Order of two Bloch levels at Γ in a tetragonal lattice with space group P4cc

A particle in the infinite continuum has H = −∇² + V, with

V = −0.1 C₁ − 0.2 C₂ − 0.2 C₃
C₁ = cos x + cos y
C₂ = sin 2z
C₃ = sin 2x sin y cos z − sin x sin 2y cos z

The coordinates are the phases bᵢ·r of the cell's reciprocal basis, so ∇² = ∂x² + ∂y² + 0.75∂z², with energies in units of ħ²b₁²/2m. Reciprocal vectors G = (h, j, l) have integer entries, and |G|² = h² + j² + 0.75l².

At Bloch vector k = (0, 0, 0), sector A is even under (x, y, z) → (−y, −x, z + π), and odd under (y, x, z + π). Sector B is even under (−x, y, z + π), and odd under (−y, x, z). Bound their lowest levels, E_A and E_B, and Δ = E_B − E_A.

Bounds are rounded outwards (lower ones down, upper ones up), and each term in a sum's upper bound is rounded up. Percentages, and bounds on Δ for this V, come from the printed numbers.

Term by term V ≥ −(0.1×2 + 0.2×1 + 0.2×2) = −0.8, and subdividing the cell proves V ≥ v = −0.455.

Sector A has symmetrized waves of kinetic energy 1, 1.75, 1.75, …, of which nine are needed.

function | kinetic energy t | mean square
f₁ = sin x − sin y | 1 | 1
f₂ = sin(x − y) | 2 | 1/2
f₃ = sin(x + y) cos z | 2.75 | 1/4
f₄ = sin 2x − sin 2y | 4 | 1
f₅ = sin x sin 2z − sin y sin 2z | 4 | 1/2
f₆ = sin 2x cos z + sin 2y cos z | 4.75 | 1/2
f₇ = sin(2x + 2y) cos z | 8.75 | 1/4
f₈ = sin(3x + y) cos z + sin(x + 3y) cos z | 10.75 | 1/2
f₉ = sin(3x − y) cos z − sin(x − 3y) cos z | 10.75 | 1/2

C₁f₁ = f₂ + (1/2) f₄
C₂f₁ = f₅
C₃f₁ = (1/2) f₃ − (1/2) f₆ + (1/2) f₇ − (1/4) f₈ + (1/4) f₉
Vf₁ = −0.1 f₂ − 0.1 f₃ − 0.05 f₄ − 0.2 f₅ + 0.1 f₆ − 0.1 f₇ + 0.05 f₈ − 0.05 f₉

So f₁ has energy θ = 1, and squared couplings (after normalization) w₂ = 0.1²/2 = 0.005, w₃ = 0.1²/4 = 0.0025, w₄ = 0.05² = 0.0025, w₅ = 0.2²/2 = 0.02, w₆ = 0.1²/2 = 0.005, w₇ = 0.1²/4 = 0.0025, w₈ = 0.05²/2 = 0.00125 and w₉ = 0.05²/2 = 0.00125. W = V − v is nonnegative with mean 0.455 in f₁, so Cauchy–Schwarz gives W ≥ |Wf₁⟩⟨Wf₁|/⟨f₁, Wf₁⟩ (Aronszajn). This rank-one term lifts the lowest level of −∇² + v from 0.545 to at least E, for any E between that and the next level, 1.295, at which Σ w/(t + v − E) ≤ 0.455²/(E − 0.545) − 0.455. At E = 0.979 the left side is 0.005/0.566 + 0.0025/1.316 + 0.0225/2.566 + 0.005/3.316 + 0.0025/7.316 + 0.0025/9.316 ≤ 0.0089 + 0.0019 + 0.0088 + 0.0016 + 0.0004 + 0.0003 = 0.0219 and the right is at least 0.022, so E_A ≥ 0.979. V averages 0 in f₅, so f₁ + u f₅ has energy (1 − 0.2 u + 2 u²)/(1 + 0.5 u²), and u = 0.067 gives E_A ≤ 0.994.

Sector B starts at t = 1, 2.75, 2.75, …, of which six are needed.

function | t | mean square
g₁ = cos x − cos y | 1 | 1
g₂ = sin x sin y cos z | 2.75 | 1/8
g₃ = cos 2x − cos 2y | 4 | 1
g₄ = cos x sin 2z − cos y sin 2z | 4 | 1/2
g₅ = sin 2x sin 2y cos z | 8.75 | 1/8
g₆ = sin 3x sin y cos z + sin x sin 3y cos z | 10.75 | 1/4

C₁g₁ = (1/2) g₃
C₂g₁ = g₄
C₃g₁ = g₂ − g₅ + (1/2) g₆
Vg₁ = −0.2 g₂ − 0.05 g₃ − 0.2 g₄ + 0.2 g₅ − 0.1 g₆

Here θ = 1, and w₂ = 0.2²/8 = 0.005, w₃ = 0.05² = 0.0025, w₄ = 0.2²/2 = 0.02, w₅ = 0.2²/8 = 0.005 and w₆ = 0.1²/4 = 0.0025. Now W has mean 0.455, and E = 0.986 lies between 0.545 and 2.295. The sum is 0.005/1.309 + 0.0225/2.559 + 0.005/7.309 + 0.0025/9.309 ≤ 0.0039 + 0.0088 + 0.0007 + 0.0003 = 0.0137, against 0.455²/0.441 − 0.455 ≥ 0.0144, so E_B ≥ 0.986. V averages 0 in g₄, so g₁ + u g₄ has energy (1 − 0.2 u + 2 u²)/(1 + 0.5 u²), and u = 0.067 gives E_B ≤ 0.994.

So far −0.008 ≤ Δ ≤ 0.015, which leaves the order open. Now let P project on a sector's n functions of least kinetic energy, listed above or not. Ritz's upper bound ignores the rest. Schur's lower bound keeps the couplings to them, but lowers V to −0.455 among them. Aronszajn's lowers W = V + 0.455 ≥ 0 to WP(PWP)⁻¹PW, and also bounds the second level, which Temple's inequality needs.

sector | n | Ritz (upper) | Schur | Aronszajn | Temple | (upper − best lower)/splitting | time
A | 1 | 1.000 | 0.978 | 0.979 | 0.864 | 463% | 5 ms
A | 3 | 1.000 | 0.978 | 0.979 | 0.927 | 463% | 5 ms
A | 9 | 0.9862 | 0.9839 | 0.9840 | 0.9703 | 49% | 6 ms
A | 21 | 0.98480 | 0.98417 | 0.98417 | 0.97700 | 14% | 9 ms
A | 49 | 0.9842124 | 0.9842078 | 0.9842079 | 0.9841274 | 0.099% | 17 ms
A | 111 | 0.98420807 | 0.98420804 | 0.98420804 | 0.98420730 | 0.00066% | 48 ms
B | 1 | 1.000 | 0.986 | 0.986 | 0.972 | 309% | 5 ms
B | 3 | 0.9972 | 0.9873 | 0.9876 | 0.9788 | 212% | 5 ms
B | 7 | 0.98966 | 0.98869 | 0.98869 | 0.98506 | 21% | 5 ms
B | 17 | 0.98901 | 0.98872 | 0.98873 | 0.98745 | 6.2% | 7 ms
B | 39 | 0.98874282 | 0.98874235 | 0.98874236 | 0.98873839 | 0.010% | 11 ms
B | 92 | 0.98874238 | 0.98874237 | 0.98874237 | 0.98874234 | 0.00022% | 28 ms

Hence 0.00453430 ≤ Δ ≤ 0.00453434, and A is lower. Among all the levels at this k (uncertified), E_A is shared by bands 4 and 5 and E_B is band 6.

First-order perturbation theory gives Δ = 0, missing the splitting. Second order gives 1 − 0.005/1 − 0.0025/1.75 − 0.0225/3 − 0.005/3.75 − 0.0025/7.75 − 0.0025/9.75 ≈ 0.9841591 for A, which is provably too low, by about 1.1% of |Δ|. For B it gives 1 − 0.005/1.75 − 0.0225/3 − 0.005/7.75 − 0.0025/9.75 ≈ 0.9887413, which is provably too low, by about 0.024% of |Δ|.

With λV in place of V, the two unrounded second-order sums predict Δ ≈ 0.004582 λ².

λ | predicted | certified Δ
−1 | 0.00458 | [0.00453, 0.00454]
0.25 | 0.000286 | [0.000286, 0.000287]
0.5 | 0.00115 | [0.00114, 0.00115]
1 | 0.00458 | [0.00453, 0.00454]
2 | 0.0183 | [0.0175, 0.0176]
4 | 0.0733 | [0.0625, 0.0626]